Anticommutators of three-fermion operators for the Hubbard model on a strip of four triangles

The number of electrons is free. H is the hopping below for each spin, plus U(n↑ − ½)(n↓ − ½) on each site. Enclose the lowest eigenvalue E₀ for
  (a) the hopping (−c₁†c₂ − 2c₁†c₃ − 2c₂†c₃ − 2c₂†c₄ − 4c₃†c₄ − 2c₃†c₅ − 2c₄†c₅ − 2c₄†c₆ − c₅†c₆ + h.c.), with U = 8
  (b) the hopping (−4c₁†c₂ − 4c₁†c₃ − 2c₂†c₃ − 2c₂†c₄ − c₃†c₄ − 2c₃†c₅ − 2c₄†c₅ − 4c₄†c₆ − 4c₅†c₆ + h.c.), with U = 32, 16, 16, 16, 16, 32 site by site
  (c) the hopping (−2c₁†c₂ − 2c₁†c₃ − c₂†c₃ − 2c₂†c₄ − 4c₃†c₄ − 2c₃†c₅ − c₄†c₅ − 2c₄†c₆ − 2c₅†c₆ + h.c.), with U = 24
  (d) the hopping (−4c₁†c₂ − 3c₁†c₃ − c₂†c₃ − 3c₂†c₄ − 4c₃†c₄ − 3c₃†c₅ − c₄†c₅ − 3c₄†c₆ − 4c₅†c₆ + h.c.), with U = 16

Bounds are rounded outwards (lower ones down, upper ones up). Percentages come from the rounded numbers as printed.

(a) For the annihilator χ of one site and spin, let ζ = 2n − 1 for the opposite spin there. Let η be (U/8)ζχ plus each neighbour's annihilator times a share of that bond's hopping. Then η†η + ηη† is the number r², the sum of the squared coefficients. With A = rχ + η and B = rχ − η, A†A + BB† = 2r(r + K), where K is the site's shares of the bonds plus half its interaction. So K ≥ −r. Take
  at c₁, η = ζc₁ − (1/2)c₂ − (1/2)c₃, r² = 1 + 1/4 + 1/4 = 3/2
  at c₂, η = ζc₂ − (1/2)c₁ − (1/2)c₃ − (1/2)c₄, r² = 1 + 1/4 + 1/4 + 1/4 = 7/4
  at c₃, η = ζc₃ − (3/2)c₁ − (3/2)c₂ − 2c₄ − (3/2)c₅, r² = 1 + 9/4 + 9/4 + 4 + 9/4 = 47/4
  at c₄, η = ζc₄ − (3/2)c₂ − 2c₃ − (3/2)c₅ − (3/2)c₆, r² = 1 + 9/4 + 4 + 9/4 + 9/4 = 47/4
  at c₅, η = ζc₅ − (1/2)c₃ − (1/2)c₄ − (1/2)c₆, r² = 1 + 1/4 + 1/4 + 1/4 = 7/4
  at c₆, η = ζc₆ − (1/2)c₄ − (1/2)c₅, r² = 1 + 1/4 + 1/4 = 3/2
Each bond's two shares add up to its hopping, so H is the sum of the K over sites and spins, and E₀ ≥ −2(√6/2 + √7/2 + √47/2 + √47/2 + √7/2 + √6/2) = −2√6 − 2√7 − 2√47 ≥ −23.9018.

For an upper bound, use a product of dimers, between which hopping has mean 0. A dimer with hopping t and repulsions U and U′ has the ground-state energy −√(4t² + (U + U′)²/16), and a lone electron has −U/4. Take the dimers 1–2, 3–4 and 5–6. Then E₀ ≤ −√(4 + 16) − √(64 + 16) − √(4 + 16) = −8√5 ≤ −17.8885.

Hence −23.9018 ≤ E₀ ≤ −17.8885, a gap of 102% of the trial energy's depth below the level of separate atoms (at −12). Numerically (uncertified) E₀ ≈ −20.3336, so the lower bound has 59% of the slack.

(b) Take
  at c₁, η = 4ζc₁ − (5/2)c₂ − (5/2)c₃, r² = 16 + 25/4 + 25/4 = 57/2
  at c₂, η = 2ζc₂ − (3/2)c₁ − c₃ − c₄, r² = 4 + 9/4 + 1 + 1 = 33/4
  at c₃, η = 2ζc₃ − (3/2)c₁ − c₂ − (1/2)c₄ − c₅, r² = 4 + 9/4 + 1 + 1/4 + 1 = 17/2
  at c₄, η = 2ζc₄ − c₂ − (1/2)c₃ − c₅ − (3/2)c₆, r² = 4 + 1 + 1/4 + 1 + 9/4 = 17/2
  at c₅, η = 2ζc₅ − c₃ − c₄ − (3/2)c₆, r² = 4 + 1 + 1 + 9/4 = 33/4
  at c₆, η = 4ζc₆ − (5/2)c₄ − (5/2)c₅, r² = 16 + 25/4 + 25/4 = 57/2
So E₀ ≥ −2(√114/2 + √33/2 + √34/2 + √34/2 + √33/2 + √114/2) = −2√33 − 2√34 − 2√114 ≥ −44.5052.

Take the dimers 1–2, 3–5 and 4–6. Then E₀ ≤ −√(64 + 144) − √(16 + 64) − √(64 + 144) = −4√5 − 8√13 ≤ −37.7886.

Hence −44.5052 ≤ E₀ ≤ −37.7886, a gap of 116% of the trial energy's depth below the level of separate atoms (at −32). Numerically E₀ ≈ −40.5101, so the lower bound has 59% of the slack.

(c) Take
  at c₁, η = 3ζc₁ − c₂ − c₃, r² = 9 + 1 + 1 = 11
  at c₂, η = 3ζc₂ − c₁ − (1/2)c₃ − c₄, r² = 9 + 1 + 1/4 + 1 = 45/4
  at c₃, η = 3ζc₃ − c₁ − (1/2)c₂ − 2c₄ − c₅, r² = 9 + 1 + 1/4 + 4 + 1 = 61/4
  at c₄, η = 3ζc₄ − c₂ − 2c₃ − (1/2)c₅ − c₆, r² = 9 + 1 + 4 + 1/4 + 1 = 61/4
  at c₅, η = 3ζc₅ − c₃ − (1/2)c₄ − c₆, r² = 9 + 1 + 1/4 + 1 = 45/4
  at c₆, η = 3ζc₆ − c₄ − c₅, r² = 9 + 1 + 1 = 11
So E₀ ≥ −2(√11 + 3√5/2 + √61/2 + √61/2 + 3√5/2 + √11) = −6√5 − 4√11 − 2√61 ≥ −42.3035.

Take the dimers 1–2, 3–4 and 5–6. Then E₀ ≤ −√(16 + 144) − √(64 + 144) − √(16 + 144) = −8√10 − 4√13 ≤ −39.7204.

Hence −42.3035 ≤ E₀ ≤ −39.7204, a gap of 69% of the trial energy's depth below the level of separate atoms (at −36). Numerically E₀ ≈ −40.4629, so the lower bound has 71% of the slack.

(d) Take
  at c₁, η = 2ζc₁ − 2c₂ − (3/2)c₃, r² = 4 + 4 + 9/4 = 41/4
  at c₂, η = 2ζc₂ − 2c₁ − (1/2)c₃ − (3/2)c₄, r² = 4 + 4 + 1/4 + 9/4 = 21/2
  at c₃, η = 2ζc₃ − (3/2)c₁ − (1/2)c₂ − 2c₄ − (3/2)c₅, r² = 4 + 9/4 + 1/4 + 4 + 9/4 = 51/4
  at c₄, η = 2ζc₄ − (3/2)c₂ − 2c₃ − (1/2)c₅ − (3/2)c₆, r² = 4 + 9/4 + 4 + 1/4 + 9/4 = 51/4
  at c₅, η = 2ζc₅ − (3/2)c₃ − (1/2)c₄ − 2c₆, r² = 4 + 9/4 + 1/4 + 4 = 21/2
  at c₆, η = 2ζc₆ − (3/2)c₄ − 2c₅, r² = 4 + 9/4 + 4 = 41/4
So E₀ ≥ −2(√41/2 + √42/2 + √51/2 + √51/2 + √42/2 + √41/2) = −2√41 − 2√42 − 2√51 ≥ −40.0506.

Take the dimers 1–2, 3–4 and 5–6. Then E₀ ≤ −√(64 + 64) − √(64 + 64) − √(64 + 64) = −24√2 ≤ −33.9411.

Hence −40.0506 ≤ E₀ ≤ −33.9411, a gap of 61% of the trial energy's depth below the level of separate atoms (at −24). Numerically E₀ ≈ −35.5761, so the lower bound has 73% of the slack.